Moment hierarchy for the transverse-field Ising ferromagnet on a modulated dice lattice, J = (−1, −0.8), h = 2.5

Spins 1/2 with Pauli matrices X, Y, Z sit on an infinite dice lattice with a periodic pattern of couplings. Its 2D cell has three sites (A, B1, B2), and B1(0,−1) is B1 shifted by (0,−1) cells. Each cell's six bonds form two symmetry classes:
class 1, J₁ = −1: A–B1, A–B2 (making three-site paths)
class 2, J₂ = −0.8: A–B1(0,−1), A–B1(1,−1), A–B2(0,1), A–B2(−1,1) (making one-dimensional strands)
H = Σ J ZᵢZⱼ − h Σ Xᵢ counts each bond once, with h = 2.5. Bound the ground-state energy per site, e.

Bounds and proved ranges are rounded outwards (lower ends down, upper ends up). Gaps and percentages come from the printed numbers.

Let z₁, z₂ be the means of ⟨ZZ⟩ over each class and x(A), x(B) those of ⟨X⟩ over each letter's sites. Then e = −(2/3)z₁ − (16/15)z₂ − (5/6)x(A) − (5/3)x(B). Squares give a first bound. Products are symmetrized, so that anticommuting strings cancel, and a string outside H is bounded by ±1.
Call A site 0 and B1, B2, B1(0,−1), B2(0,1), B1(1,−1), B2(−1,1) sites 1 to 6, with T₁ = Z₀Z₁+Z₀Z₂, T₂ = Z₀Z₃+Z₀Z₄+Z₀Z₅+Z₀Z₆ and T₃ = X₀. For V = −1.22 + 0.18 T₁ + 0.09 T₂ + T₃,
  0 ≤ V² = 1.4884 − 0.4392 T₁ − 0.2196 T₂ − 2.44 T₃ + 0.0324 T₁² + 0.0324 T₁T₂ + 0.36 T₁T₃ + 0.0081 T₂² + 0.18 T₂T₃ + T₃².
On average T₁ = 2z₁, T₂ = 4z₂, T₃ = x(A), T₁² ≤ 4, T₁T₂ ≤ 8, T₁T₃ = 0, T₂² ≤ 16, T₂T₃ = 0 and T₃² = 1, so −0.8784 z₁ − 0.8784 z₂ − 2.44 x(A) ≥ −3.0068.
Call B1 site 0 and A, A(0,1), A(−1,1) sites 1 to 3, with T₁ = Z₀Z₁, T₂ = Z₀Z₂+Z₀Z₃ and T₃ = X₀. For V = −1.22 + 0.23 T₁ + 0.23 T₂ + T₃,
  0 ≤ V² = 1.4884 − 0.5612 T₁ − 0.5612 T₂ − 2.44 T₃ + 0.0529 T₁² + 0.1058 T₁T₂ + 0.46 T₁T₃ + 0.0529 T₂² + 0.46 T₂T₃ + T₃².
On average T₁ = z₁, T₂ = 2z₂, T₃ = x(B), T₁² = 1, T₁T₂ ≤ 2, T₁T₃ = 0, T₂² ≤ 4, T₂T₃ = 0 and T₃² = 1, so −0.5612 z₁ − 1.1224 z₂ − 2.44 x(B) ≥ −2.9645.
Multiplying by 0.3226 and 0.6831 and adding gives e ≥ −2.99505 + R, with the remainder R = 0.00007 z₁ − 0.01659 z₂ − 0.04619 x(A) + 0.0001 x(B) (rounded away from zero). Since z₁ ≥ −1, z₂ ≤ 1, x(A) ≤ 1 and x(B) ≥ −1, R ≥ −0.06295. So e ≥ −3.0580.

Any state bounds e from above. These repeat a unit along the given cell vectors, perhaps with commuting or disjoint gates on top, so that interval arithmetic can evaluate them on the infinite lattice.
optimized unit | repeated by | e ≤
three unentangled spins | (1,0) (0,1) | −2.6680
three spins with 6 commuting gates exp(−iθSᶻSᶻ), one a bond, in local axes | (1,0) (0,1) | −2.6983
one 15-site cluster | (2,−3) (1,1) | −2.6909
one 12-site cluster joined by three 4-site gates | (2,0) (0,2) | −2.7020

The matrix ⟨P†Q⟩ over any list of operators is positive semidefinite in every state. A ground state averaged over symmetries keeps its energy, so entries can be equated under translations and 4 point operations, and many vanish or coincide by spin symmetries and time reversal. Optimizing over the remaining entries, or moments, is a semidefinite program, whose dual certificate is verified in interval arithmetic. Lists are centred on A and B1, with 1 included, and reach is the sum of an operator's sites' distances from the centre, in bonds. For example, with A, B1, B1(0,−1), B2 as sites 0 to 3, the matrix's real part includes
P \ Q | Z₀ | Z₁ | Z₂ | Z₃ | iY₀
Z₀ | 1 | z₁ | z₂ | z₁ | x(A)
Z₁ | z₁ | 1 | ⟨Z₁Z₂⟩ | ⟨Z₁Z₃⟩ | 0
Z₂ | z₂ | ⟨Z₁Z₂⟩ | 1 | ⟨Z₂Z₃⟩ | 0
Z₃ | z₁ | ⟨Z₁Z₃⟩ | ⟨Z₂Z₃⟩ | 1 | 0
iY₀ | x(A) | 0 | 0 | 0 | 1

rung | operators added (how many at each centre) | moments | e ≥ | relative gap to −2.7020 | uncertified z₁, z₂, x(A), x(B) | seconds
1 | X, Y, Z to reach 1 (21+12); H's own bond strings to reach 1 (6+3) | 43 | −2.8175 | 4.3% | 0.49, 0.48, 0.72, 0.82 | <0.1
2 | X, Y, Z to reach 2 (39+48) | 117 | −2.7565 | 2.0% | 0.48, 0.46, 0.71, 0.81 | <0.1
3 | other Pauli strings on bonds to reach 1 (48+24) | 254 | −2.7364 | 1.3% | 0.45, 0.43, 0.72, 0.83 | 0.2
4 | products of spins two steps apart to reach 2 (189+135) | 1349 | −2.7282 | 0.97% | 0.43, 0.41, 0.73, 0.83 | 2
5 | X, Y, Z to reach 5 (219+192); H's own bond strings to reach 3 (18+18) | 4400 | −2.7135 | 0.43% | 0.44, 0.43, 0.70, 0.83 | 29
Three-spin products live on connected triples.

Starting from rung 4's −2.7282, each group of operators is either dropped or extended by one shell, and the extensions' gains were used to choose rung 5:
operators | e ≥ if dropped | next reach (how many) | moments | e ≥ if extended
X, Y, Z | −2.7311 | 3 (93+75) | 2045 | −2.7188
H's own bond strings | −2.7287 | 3 (18+18) | 1658 | −2.7278
other Pauli strings on bonds | −2.7317 | not run | – | –
products of spins two steps apart | −2.7364 | not run | – | –
three-spin products | absent | 2 (405+81) | 1604 | −2.7264
Dropping products of spins two steps apart costs most, 0.0082 or 31% of that rung's gap. Of the extensions that were run, that of X, Y, Z gains most, 0.0094 or 36% of that rung's gap.

Rung 5 raises the −3.0580 worked out above to −2.7135, with a separate certificate that isn't printed. So −2.7135 ≤ e ≤ −2.7020, which is 0.0340 to 0.0455 below the unentangled state's −2.6680. Quantum Monte Carlo on 972 sites at temperature 1/10 gives an uncertified −2.7046 ± 0.0006. Minimizing and maximizing a mean under rung 4 and e ≤ −2.7020 bounds it too.
symmetry-averaged mean | rung 5, uncertified | best trial state | proved range
z₁ | 0.444 | 0.454 | 0.240 to 0.603
z₂ | 0.427 | 0.439 | 0.226 to 0.591
x(A) | 0.703 | 0.686 | not run
x(B) | 0.826 | 0.816 | 0.712 to 0.932
ZZ on A–A(1,0) (2 steps) | 0.469 | not run | 0.150 to 0.713
ZZ on A–A(0,1) (2 steps) | 0.475 | not run | 0.181 to 0.710
ZZ on A–B1(1,0) (3 steps) | 0.368 | not run | 0.116 to 0.578
ZZ on A–B1(1,−2) (3 steps) | 0.368 | not run | not run
ZZ on A–A(1,1) (4 steps) | 0.445 | not run | not run

At other values of h, rung 4 and a state with commuting gates, its repeating unit and angles chosen afresh for each row, give these bounds, beside the rung's uncertified means:
h | e ≥ | e ≤ | relative gap | z₁ | z₂ | x(A) | x(B) | ZZ on A–A(1,0)
1 | −1.8928 | −1.8918 | 0.053% | 0.91 | 0.91 | 0.21 | 0.37 | 0.96
1.5 | −2.0907 | −2.0863 | 0.21% | 0.80 | 0.79 | 0.35 | 0.54 | 0.88
2 | −2.3684 | −2.3548 | 0.58% | 0.64 | 0.63 | 0.53 | 0.69 | 0.72
3 | −3.1583 | −3.1234 | 1.1% | 0.27 | 0.24 | 0.87 | 0.93 | 0.22
3.5 | −3.6243 | −3.6063 | 0.50% | 0.19 | 0.16 | 0.93 | 0.96 | 0.12
4.5 | −4.5902 | −4.5833 | 0.15% | 0.13 | 0.11 | 0.97 | 0.98 | 0.05